When does the finite-range well (1 − r⁴)²/r first bind in two dimensions, |m| = 1? Pointwise and averaged bounds

Take H = −∇² − g v(r) (ħ = 1, mass ½) in the continuum in two dimensions, with v(r) = (1 − r⁴)²/r for r < 1 and v = 0 beyond. Bound states with |m| = 1 appear at g = g₁, g₂, …. Write the radial function at zero energy as r f, and bound g₁ by iterating from f₀ = 1 − 2r/3. Compare the start 1 − r²/2, and the case of |m| = 2.

Bounds are rounded outwards (lower ones down, upper ones up), and Temple's parameter ρ is rounded down. Errors and gaps come from the printed numbers.

Let h = Gf be the bounded solution of −h″ − 3h′/r = v f on r ≤ 1 with h′(1) = −2h(1), which joins on to the radial function 1/r outside. G has a positive kernel and eigenvalues 1/gⱼ, so g₁ lies between the extremes of f/Gf for any positive f (Collatz–Wielandt). Put fₙ₊₁ = Gfₙ.

v f₀ = 1/r − 2/3 − 2r³ + 4r⁴/3 + r⁷ − 2r⁸/3
f₁ = 4/15 − r/3 + r²/12 + 2r⁵/35 − r⁶/36 − r⁹/99 + r¹⁰/180
f₀/f₁ has its minimum 1/(4/15) = 15/4 = 3.75 at r = 0, and has its maximum (1/3)/(115/2772) = 924/115 ≈ 8.0348 at r = 1. Indeed f₀ − (15/4)f₁ = r(2156 − 1155r − 792r⁴ + 385r⁵ + 140r⁸ − 77r⁹)/3696 ≥ 0.
v f₁ = 4/(15r) − 1/3 + r/12 − 8r³/15 + 76r⁴/105 − 7r⁵/36 + 4r⁷/15 − 1586r⁸/3465 + 13r⁹/90 + 268r¹²/3465 − 7r¹³/180 − r¹⁶/99 + r¹⁷/180
f₂ = 1178132/20738025 − 4r/45 + r²/24 − r³/180 + 8r⁵/525 − 19r⁶/1260 + r⁷/324 − 4r⁹/1485 + 793r¹⁰/207900 − r¹¹/990 − 67r¹⁴/194040 + 7r¹⁵/45900 + r¹⁸/35640 − r¹⁹/71820
f₁/f₂ has its minimum (4/15)/(1178132/20738025) = 1382535/294533 ≈ 4.6940 at r = 0, and has its maximum (115/2772)/(30577/4241160) = 175950/30577 ≈ 5.7543 at r = 1. Then f₃ and f₄ are found in the same way, but not written out.

G is symmetric, so aᵢ₊ⱼ = ∫₀¹ r³ v fᵢ fⱼ dr depends only on i + j, and each aₖ/aₖ₊₁ is a Rayleigh quotient above g₁.
a₀ = 1/3 − 1/3 + 4/45 − 2/7 + 1/3 − 8/81 + 1/11 − 1/9 + 4/117 = 20971/405405 ≈ 0.05172852
a₁ = 59107/6361740 ≈ 0.009291012, a₀/a₁ = 4278084/768391 ≈ 5.567587
a₂ ≈ 0.0017157581, a₁/a₂ ≈ 5.415106
a₃ ≈ 0.00031915140, a₂/a₃ ≈ 5.376001
a₄ ≈ 0.000059490426, a₃/a₄ ≈ 5.364752

Temple's inequality needs a number ρ ≤ g₂. Here Tr G = ∫₀¹ r v dr/2 = 16/45 ≈ 0.35556, so g₁ ≤ a₁/a₂ ≤ 5.416 gives g₂ ≥ 1/(16/45 − 1/5.416) ≥ 5.85. Likewise Tr G² = 64/1617 ≈ 0.039579 gives g₂ ≥ 13.4. With ρ = 13.4, g₁ ≥ (ρaₖ₊₁ − aₖ)/(ρaₖ₊₂ − aₖ₊₁) if the numerator is positive, and k = 0 gives about 0.0727710/0.0137001. The row for fₙ gives the extremes of fₙ₋₁/fₙ, and then Temple's lower and Rayleigh's upper bound from the unrounded moments up to a₂ₙ, each pair with its relative gap.

iterate | least ratio | greatest | gap/g₁ | Temple | Rayleigh | gap/g₁
f₁ | 3.75 | 8.04 | 80% | 5.311 | 5.416 | 2.0%
f₂ | 4.69 | 5.76 | 20% | 5.3572 | 5.3648 | 0.14%
f₃ | 5.11 | 5.460 | 6.5% | 5.35963 | 5.36034 | 0.013%
f₄ | 5.274 | 5.389 | 2.1% | 5.359842 | 5.359909 | 0.0013%

A validated node count gives 5.3598637 < g₁ < 5.3598638, and g₂ ≈ 17.18. Measured from the middle of that interval, the last step divided the least ratio's error by 2.9 and Rayleigh's by 11. Knowing g₂ ≥ 17.1 would raise Temple's bound at f₂ to 5.35961, and cut its error from 0.050% to 0.0047%.

Starting instead from f₀ = 1 − r²/2:
v f₀ = 1/r − r/2 − 2r³ + r⁵ + r⁷ − r⁹/2
f₁ = 1112/3465 − r/3 + r³/30 + 2r⁵/35 − r⁷/63 − r⁹/99 + r¹¹/286
f₀/f₁ has its minimum 1/(1112/3465) = 3465/1112 ≈ 3.1160 at r = 0, and has its maximum (1/2)/(2504/45045) = 45045/5008 ≈ 8.9946 at r = 1. Indeed f₀ − (3465/1112)f₁ = r(30030 − 14456r − 3003r² − 5148r⁴ + 1430r⁶ + 910r⁸ − 315r¹⁰)/28912 ≥ 0.
v f₁ = 1112/(3465r) − 1/3 + r²/30 − 2224r³/3465 + 76r⁴/105 − 26r⁶/315 + 1112r⁷/3465 − 1586r⁸/3465 + 3089r¹⁰/45045 + 268r¹²/3465 − 206r¹⁴/9009 − r¹⁶/99 + r¹⁸/286
f₂ = 16328701/227026800 − 1112r/10395 + r²/24 − r⁴/720 + 2224r⁵/121275 − 19r⁶/1260 + 13r⁸/12600 − 1112r⁹/343035 + 793r¹⁰/207900 − 3089r¹²/7567560 − 67r¹⁴/194040 + 103r¹⁶/1297296 + r¹⁸/35640 − r²⁰/125840
f₁/f₂ has its minimum (1112/3465)/(16328701/227026800) = 72858240/16328701 ≈ 4.4620 at r = 0, and has its maximum (2504/45045)/(11783437/1248647400) = 69410880/11783437 ≈ 5.8905 at r = 1.
a₀ = 1/3 − 1/5 − 1/4 + 2/9 + 1/22 − 1/13 + 1/60 = 584/6435 ≈ 0.09075369
a₁ ≈ 0.015823704, a₀/a₁ ≈ 5.735300
a₂ ≈ 0.0028985274, a₁/a₂ ≈ 5.459222
So a₁/a₂ gives g₁ ≤ 5.460, an error of 1.9% instead of 1.0%, and f₁/f₂ lies between 4.46 and 5.90, a gap of 27% instead of 20%.

For |m| = 2, the radial function is r²f, −h″ − 5h′/r = v f with h′(1) = −4h(1), and aᵢ₊ⱼ = ∫₀¹ r⁵ v fᵢ fⱼ dr. From f₀ = 1 − 4r/5:
v f₀ = 1/r − 4/5 − 2r³ + 8r⁴/5 + r⁷ − 4r⁸/5
f₁ = 28/225 − r/5 + r²/15 + 2r⁵/45 − 2r⁶/75 − r⁹/117 + r¹⁰/175
f₀/f₁ has its minimum 1/(28/225) = 225/28 ≈ 8.0357 at r = 0, and has its maximum (1/5)/(124/20475) = 4095/124 ≈ 33.024 at r = 1.
v f₁ = 28/(225r) − 1/5 + r/15 − 56r³/225 + 4r⁴/9 − 4r⁵/25 + 28r⁷/225 − 58r⁸/195 + 22r⁹/175 + 4r¹²/65 − 4r¹³/105 − r¹⁶/117 + r¹⁷/175
f₂ = 198256/17506125 − 28r/1125 + r²/60 − r³/315 + 56r⁵/10125 − r⁶/135 + 4r⁷/1925 − 28r⁹/26325 + 29r¹⁰/13650 − 2r¹¹/2625 − r¹⁴/4095 + 4r¹⁵/29925 + r¹⁸/46332 − r¹⁹/76475
f₁/f₂ has its minimum (28/225)/(198256/17506125) = 544635/49564 ≈ 10.989 at r = 0, and has its maximum (124/20475)/(206576/632721375) = 6705765/361508 ≈ 18.549 at r = 1.
a₀ = 1/5 − 4/15 + 16/175 − 2/9 + 8/25 − 32/275 + 1/13 − 4/35 + 16/375 = 12928/1126125 ≈ 0.01148008
a₁ ≈ 0.00066433139, a₀/a₁ ≈ 17.28065
a₂ ≈ 0.000041461595, a₁/a₂ ≈ 16.02281
a₃ ≈ 2.6576364×10⁻⁶, a₂/a₃ ≈ 15.60093
a₄ ≈ 1.7217328×10⁻⁷, a₃/a₄ ≈ 15.43582
Tr G² = 352/61425 ≈ 0.0057306 and g₁ ≤ a₁/a₂ ≤ 16.03 allow ρ = 23.3. Temple's quotient at f₂ is about 0.0000204613/(1.35400×10⁻⁶), so the moments give 15.11 ≤ g₁ ≤ 15.44, while f₁/f₂ lies between 10.9 and 18.6. These gaps are 2.2% and 50% of the node count's g₁ ≈ 15.31.